The hyperfine ground state of a manganese ion with 21 nuclei

A spin 2, S₁, has H = Σ A S₁·I (model values, MHz) with 12 × ¹⁴N (I = 1, A = 24), 6 × ¹H (I = 1/2, A = 10), 2 × ³⁵Cl (I = 3/2, A = 8) and 1 × ⁵⁵Mn (I = 5/2, A = −30). Bound the lowest energy E₀.

Bounds are rounded outwards (lower ones down, upper ones up), term by term in the sums for δ. Errors come from the printed bounds.

E₀ is at least the sum of the minima of H's parts, and for spins a ≤ b a dot product lies between −a(b+1) and ab. Nucleus by nucleus, E₀ ≥ −12×24×1×(2 + 1) − 6×10×(1/2)×(2 + 1) − 2×8×(3/2)×(2 + 1) − 30×2×(5/2) = −1176.

Call the groups' total spins S₂ to S₅. A star of bonds has no sign problem, so by Perron–Frobenius the ground state has each at its largest size, K = 12×1 = 12 for S₂, 6×1/2 = 3 for S₃, 2×3/2 = 3 for S₄ and 5/2 for S₅. Lieb–Mattis gives its total spin, S = |12 + 3 + 3 − 5/2 − 2| = 27/2. The collinear state gives E₀ ≤ −2×(24×12 + 10×3 + 8×3 + 30×5/2) = −834, and group by group E₀ ≥ −24×2×(12 + 1) − 10×2×(3 + 1) − 8×2×(3 + 1) − 30×2×(5/2) = −918.

Slice the couplings into nested layers, each with one coupling to a sum of spins S(…):
  14 S₁·S₂ ≥ −14×2×(12 + 1) = −364
  2 S₁·S(2,3) ≥ −2×2×(15 + 1) = −64
  8 S₁·S(2,3,4) ≥ −8×2×(18 + 1) = −304
  −30 S₁·S₅ ≥ −30×2×(5/2) = −150
So E₀ ≥ −882.

The negative couplings give at least −150, and the positive ones can be treated better. Split S₁ into 4 spins 1/2, and minimize each alone. For spin 1/2 and A > 0 the ground state has every group up and the central spin down, mixed with single flip-flops. Its energy is −ΣAK/2 − δ, where the secular equation reads δ = Σ A²K/(2ΣAK + 2δ − A). Here 2ΣAK = 684 and A²K = 24²×12 = 6912, 10²×3 = 300, 8²×3 = 192. The right side falls with δ, so upper and lower bounds alternate, starting from half the largest A:
  δ ≤ 12 gives δ ≥ 6912/684 + 300/698 + 192/700 ≥ 10.1 + 0.42 + 0.27 = 10.79
  δ ≥ 10.79 gives δ ≤ 6912/681.58 + 300/695.58 + 192/697.58 ≤ 10.15 + 0.44 + 0.28 = 10.87
So E₀ ≥ −150 − 4×(684/4 + 10.87) = −877.48.

From above, couple spins of sizes a and b to c (a ⊗ b → c), step by step. In a coupled state Sᵢ acts as gᵢS(X) (projection theorem), with g = 1 at first. Joining X to Y adds the energy G times the product S(X)·S(Y), where G = Σ A gᵢgⱼ over the bonds between them:
  Align S(1,5) to 9/2: g = 4/9 for spin 2 and 5/9 for spin 5/2, inner bonds −30×5 = −150.
  Align S(2,3) to 15: g = 1/5 for spin 3 and 4/5 for spin 12.
  S(1,5) with S(2,3), 9/2 ⊗ 15 → 21/2: product (120.75 − 24.75 − 240)/2 = −72, G = 24×(4/9)×(4/5) + 10×(1/5)×(4/9) = 424/45, energy −678.4; g scales by (24.75 − 72)/120.75 = −9/23 and 32/23.
  S(1,2,3,5) with S₄, 21/2 ⊗ 3 → 27/2: product (195.75 − 120.75 − 12)/2 = 31.5, G = 8×(−4/23) = −32/23, energy −1008/23.
So E₀ ≤ −150 − 678.4 − 1008/23 < −872.22, with S = 27/2.

Diagonalizing 580 states certifies −876.74 ≤ E₀ ≤ −876.73 MHz. Measured from the upper end, and relative to the 42.73 that it gains below the collinear state, the errors are 700% for nuclei, 96.6% for groups, 12% for layers, 1.8% for δ and 11% for the coupled state. At total Sᶻ = 27/2, ⟨Sᶻ⟩ ≈ −1.844 for S₁, 11.701 for S₂, 2.976 for S₃, 2.983 for S₄ and −2.316 for S₅.